Temple's bound with a proved gap for a C₈H₆ hydrocarbon with one square and one pentagon in the Hubbard model

The molecule is C₈H₆, with the SMILES C=C1C=CC2=CC=C12. Its eight carbons, numbered in that order, have one π orbital each, and the nine bonds are 1–2–…–8, 2–8 and 5–8. The Hamiltonian is H = −t Σ hᵢⱼ + U Σ nᵢ↑nᵢ↓, where hᵢⱼ = Σσ (c†ᵢσ cⱼσ + h.c.) hops along a bond. Here t = 1 and U = 0.5, so energies are in units of t.

With eight π electrons and total spin 0, this finite lattice model has 1,764 multiplets, with energies E₀ ≤ E₁ ≤ …. We bound E₀ from both sides, using only products of the Hamiltonian with vectors.

Bounds are rounded outwards: lower ones (including Temple's ρ) down, and upper ones (the mean energies) up. Differences and percentages come from the printed numbers.

Temple's inequality says that a state with mean energy m and variance σ² gives E₀ ≥ m − σ²/(ρ − m), provided that m < ρ ≤ E₁. It follows from ⟨(H − E₀)(H − ρ)⟩ ≥ 0. A Ritz value for E₁ is an upper bound, so it can't serve as ρ. But the repulsion is positive, so no level Eⱼ falls as U grows, and at U = 0 all are known. The Hückel levels are −2.4276, −1.4299, −1, 0 (twice), 0.7682, 1.8092 and 2.2801. Listing their occupations from the lowest up, the free singlets begin:

level | occupations | energy
E₀–E₂ | 22211, 2222, 22202 | −9.7150
E₃–E₄ | 222101, 222011 | −8.9468
E₅–E₆ | 22112, 22121 | −8.7150
E₇–E₈ | 21212, 21221 | −8.2851

The free E₁ gives ρ = −9.715, but at U = 0.5 the best trial state has m = −8.788712, which is above it. So start from E₇ ≥ −8.286 and raise U in steps, with the start and the steps planned from the numerical low spectrum up to the final U. Eⱼ ≥ x means that at most j levels lie below x, so finding i of them in a window under x leaves at most j − i below the window, there and at all larger U. Residuals verify each value to 10⁻⁴ (0.01 s in all, without the planning).

U | known | eigenvalues found below that | conclusion
0.2 | E₇ ≥ −8.286 | −8.2968, −8.3162 | E₅ ≥ −8.317
0.25 | E₅ ≥ −8.317 | −8.4206, −8.4404 | E₃ ≥ −8.441
0.5 | E₃ ≥ −8.441 | −8.6656, −8.7263 | E₁ ≥ −8.727

So ρ = −8.727 is valid at U = 0.5, whereas such a chain from E₃ or E₅ is estimated to end near −9.02 or −8.82. The trial states are Lanczos vectors grown from the best combination of the three lowest free singlets, which has Σ⟨nᵢ↑nᵢ↓⟩ = 1.947, and so m ≈ −9.7150 + 0.5×1.947. The tridiagonal matrix begins with −8.74, −3.76, −3.56, −2.25, 0.56 on its diagonal and 0.42, 2.11, 2.95, 3.50 beside it. Lehmann's bound is Temple's for the vector of the same Krylov space that makes it highest. Widths are shares of the 0.0473 that m gains in all.

Lanczos steps | m ≥ E₀ | σ² | ρ − m | Temple | width | Lehmann | width
0 | −8.74145 | 0.174 | 0.01445 | −20.8 | 25494% | −20.8 | 25494%
1 | −8.77616 | 0.03066 | 0.04916 | −9.40 | 1319% | −9.32 | 1150%
2 | −8.7832 | 0.0141 | 0.0562 | −9.04 | 543% | −8.95 | 353%
3 | −8.786 | 0.00836 | 0.059 | −8.93 | 304% | −8.861 | 159%
4 | −8.787 | 0.00373 | 0.060 | −8.850 | 133% | −8.821 | 72%
6 | −8.7884 | 0.00102 | 0.0614 | −8.806 | 37% | −8.7964 | 17%
8 | −8.78866 | 0.000184 | 0.06166 | −8.7917 | 6.4% | −8.7904 | 3.7%
10 | −8.788706 | 0.0000293 | 0.061706 | −8.78919 | 1.0% | −8.78899 | 0.60%
12 | −8.788712 | 0.0000049 | 0.061712 | −8.788792 | 0.17% | −8.788759 | 0.099%

Taking E₀ ≈ −8.788712, after two steps the upper bound is off by 0.0055 and Temple's by 0.25. The inequality allows the admixed states to sit at ρ, 0.0617 above E₀, while their typical excitation energy σ²/(m − E₀) is 0.0141/0.0055 ≈ 2.6. Temple's last bound is −8.788792, and Lehmann's best gives −8.788759 ≤ E₀ ≤ −8.788712. This singlet is nondegenerate, with the next at least 0.061712 higher.